A rank-one comparison for the transverse-field Ising model on a strip of three triangles

Each site has a spin ½ with Pauli matrices X, Y, Z, and a string is a product of these. Enclose the lowest eigenvalue E₀ of
  (a) H = Z₁Z₂ + Z₁Z₃ + Z₂Z₃ + Z₂Z₄ + Z₃Z₄ + Z₃Z₅ + Z₄Z₅ − 2X₁ − 2X₂ − 2X₃ − 2X₄ − 2X₅
  (b) H = −Z₁Z₂ − Z₁Z₃ + Z₂Z₃ + 2Z₂Z₄ + Z₃Z₄ − Z₃Z₅ − Z₄Z₅ − 4X₁ − 4X₂ − 4X₃ − 4X₄ − 4X₅
  (c) H = Z₁Z₂ + 2Z₁Z₃ + Z₂Z₃ + 2Z₂Z₄ + Z₃Z₄ + 2Z₃Z₅ + Z₄Z₅ − 4X₁ − 5X₂ − 5X₃ − 5X₄ − 4X₅

Bounds, including intermediate ones, are rounded outwards (lower ones down, upper ones up). Percentages come from the rounded numbers as printed.

(a) Write H = T + V, with T the field. Flipping all spins changes neither. In the Z basis and in binary order from all up, with the first spin kept up, V = 7, 3, 1, 1, −1, −1, −3, 1, 1, −3, −1, −1, −3, −3, −1, 3. Adding the two minima gives E₀ ≥ −10 − 3 = −13.

By Perron–Frobenius the ground state is even under that flip, and an even excitation of T's ground state φ reverses at least two X's. In the even sector, T's lowest level is −10 and its next is Δ = 2(2 + 2) = 8 higher, so there T ≥ −2 − 8|φ⟩⟨φ|. With D = V + 8.7, this gives H + 10.7 ≥ D − Δ|φ⟩⟨φ|. As D is positive, the right side is nonnegative just when ⟨φ|D⁻¹|φ⟩ ≤ 1/Δ, and φ weights all configurations equally. Counting equal values of V together, 16⟨φ|D⁻¹|φ⟩ is
  4/5.7 + 5/7.7 + 4/9.7 + 2/11.7 + 1/15.7 ≤ 1.9982 ≤ 16/8,
which proves E₀ ≥ −10.7.

For an upper bound, start from the state with X₁ = X₂ = X₃ = X₄ = X₅ = 1. With c = cos θ and s = sin θ, U = exp(iθG/2) has U†PU = cP + i·sPG if P anticommutes with G. Apply U in turn for
  G = Y₂Z₄, c₁ = 24/25, s₁ = −7/25
  G = Z₄Y₅, c₂ = 24/25, s₂ = −7/25
  G = Y₁Z₂, c₃ = 24/25, s₃ = −7/25
  G = Z₃Y₅, c₄ = 24/25, s₄ = −7/25
Only products of the fixed strings have nonzero means in the starting state, so ⟨Z₁Z₂⟩ = s₃ = −7/25, ⟨Z₁Z₃⟩ = ⟨Z₂Z₃⟩ = ⟨Z₃Z₄⟩ = 0, ⟨Z₂Z₄⟩ = s₁ = −7/25, ⟨Z₃Z₅⟩ = c₂s₄ = −168/625, ⟨Z₄Z₅⟩ = s₂c₄ = −168/625, ⟨X₁⟩ = c₃ = 24/25, ⟨X₂⟩ = c₁c₃ = 576/625, ⟨X₃⟩ = c₄ = 24/25, ⟨X₄⟩ = c₁c₂ = 576/625, ⟨X₅⟩ = c₂c₄ = 576/625. This gives ⟨H⟩ = −7/25 − 7/25 − 168/625 − 168/625 − 2·(24/25) − 2·(576/625) − 2·(24/25) − 2·(576/625) − 2·(576/625) = −10.4672.

Hence −10.7 ≤ E₀ ≤ −10.4672, a gap of 50% of the trial energy's depth below the lowest level of the field alone (at −10). Numerically (uncertified) E₀ ≈ −10.6792, so the upper bound has 91% of the slack.

(b) Now V = 0, 4, −4, −4, 0, 0, 0, −4, −4, 0, 0, 0, 0, 0, 8, 4. Adding the two minima gives E₀ ≥ −20 − 4 = −24.

In the even sector, T's lowest level is −20 and its next is Δ = 2(4 + 4) = 16 higher, so there T ≥ −4 − 16|φ⟩⟨φ|. With D = V + 16.56, this gives H + 20.56 ≥ D − Δ|φ⟩⟨φ|. Then 16⟨φ|D⁻¹|φ⟩ is
  4/12.56 + 9/16.56 + 2/20.56 + 1/24.56 ≤ 1.0000 ≤ 16/16,
which proves E₀ ≥ −20.56.

For an upper bound, take these blocks side by side (unnormalized, with Z = 1 on ↑):
  7|↑↑↑⟩ + 6|↑↑↓⟩ + 5|↑↓↑⟩ + 6|↑↓↓⟩ + 6|↓↑↑⟩ + 5|↓↑↓⟩ + 6|↓↓↑⟩ + 7|↓↓↓⟩ on sites 1, 3 and 5, with ⟨X₁⟩ = ⟨X₅⟩ = 72/73, ⟨Z₁⟩ = ⟨Z₃⟩ = ⟨Z₅⟩ = 0, ⟨X₃⟩ = 71/73, ⟨Z₁Z₃⟩ = ⟨Z₃Z₅⟩ = 12/73
  3|↑↑⟩ + 4|↑↓⟩ + 4|↓↑⟩ + 3|↓↓⟩ on sites 2 and 4, with ⟨X₂⟩ = ⟨X₄⟩ = 24/25, ⟨Z₂⟩ = ⟨Z₄⟩ = 0, ⟨Z₂Z₄⟩ = −7/25
A term's mean is the product of its parts' means in the blocks. This gives ⟨H⟩ = −12/73 + 2·(−7/25) − 12/73 − 4·(72/73) − 4·(24/25) − 4·(71/73) − 4·(24/25) − 4·(72/73) ≤ −20.3495.

Hence −20.56 ≤ E₀ ≤ −20.3495, a gap of 60% of the trial energy's depth below the lowest level of the field alone (at −20). Numerically E₀ ≈ −20.5531, so the upper bound has 97% of the slack.

(c) Now V = 10, 4, 2, 0, −2, 0, −6, 0, 2, −4, 2, 0, −6, −4, −2, 4. Adding the two minima gives E₀ ≥ −23 − 6 = −29.

In the even sector, T's lowest level is −23 and its next is Δ = 2(4 + 4) = 16 higher, so there T ≥ −7 − 16|φ⟩⟨φ|. With D = V + 16.92, this gives H + 23.92 ≥ D − Δ|φ⟩⟨φ|. Then 16⟨φ|D⁻¹|φ⟩ is
  2/10.92 + 2/12.92 + 2/14.92 + 4/16.92 + 3/18.92 + 2/20.92 + 1/26.92 ≤ 0.9998 ≤ 16/16,
which proves E₀ ≥ −23.92.

For an upper bound, take these blocks side by side:
  3|↑↑↑⟩ + 4|↑↑↓⟩ + 5|↑↓↑⟩ + 4|↑↓↓⟩ + 4|↓↑↑⟩ + 5|↓↑↓⟩ + 4|↓↓↑⟩ + 3|↓↓↓⟩ on sites 1, 3 and 5, with ⟨X₁⟩ = ⟨X₅⟩ = 32/33, ⟨Z₁⟩ = ⟨Z₃⟩ = ⟨Z₅⟩ = 0, ⟨X₃⟩ = 31/33, ⟨Z₁Z₃⟩ = ⟨Z₃Z₅⟩ = −8/33
  4|↑↑⟩ + 5|↑↓⟩ + 5|↓↑⟩ + 4|↓↓⟩ on sites 2 and 4, with ⟨X₂⟩ = ⟨X₄⟩ = 40/41, ⟨Z₂⟩ = ⟨Z₄⟩ = 0, ⟨Z₂Z₄⟩ = −9/41
This gives ⟨H⟩ = 2·(−8/33) + 2·(−9/41) + 2·(−8/33) − 4·(32/33) − 5·(40/41) − 5·(31/33) − 5·(40/41) − 4·(32/33) ≤ −23.6193.

Hence −23.92 ≤ E₀ ≤ −23.6193, a gap of 49% of the trial energy's depth below the lowest level of the field alone (at −23). Numerically E₀ ≈ −23.7818, so the upper bound has 54% of the slack.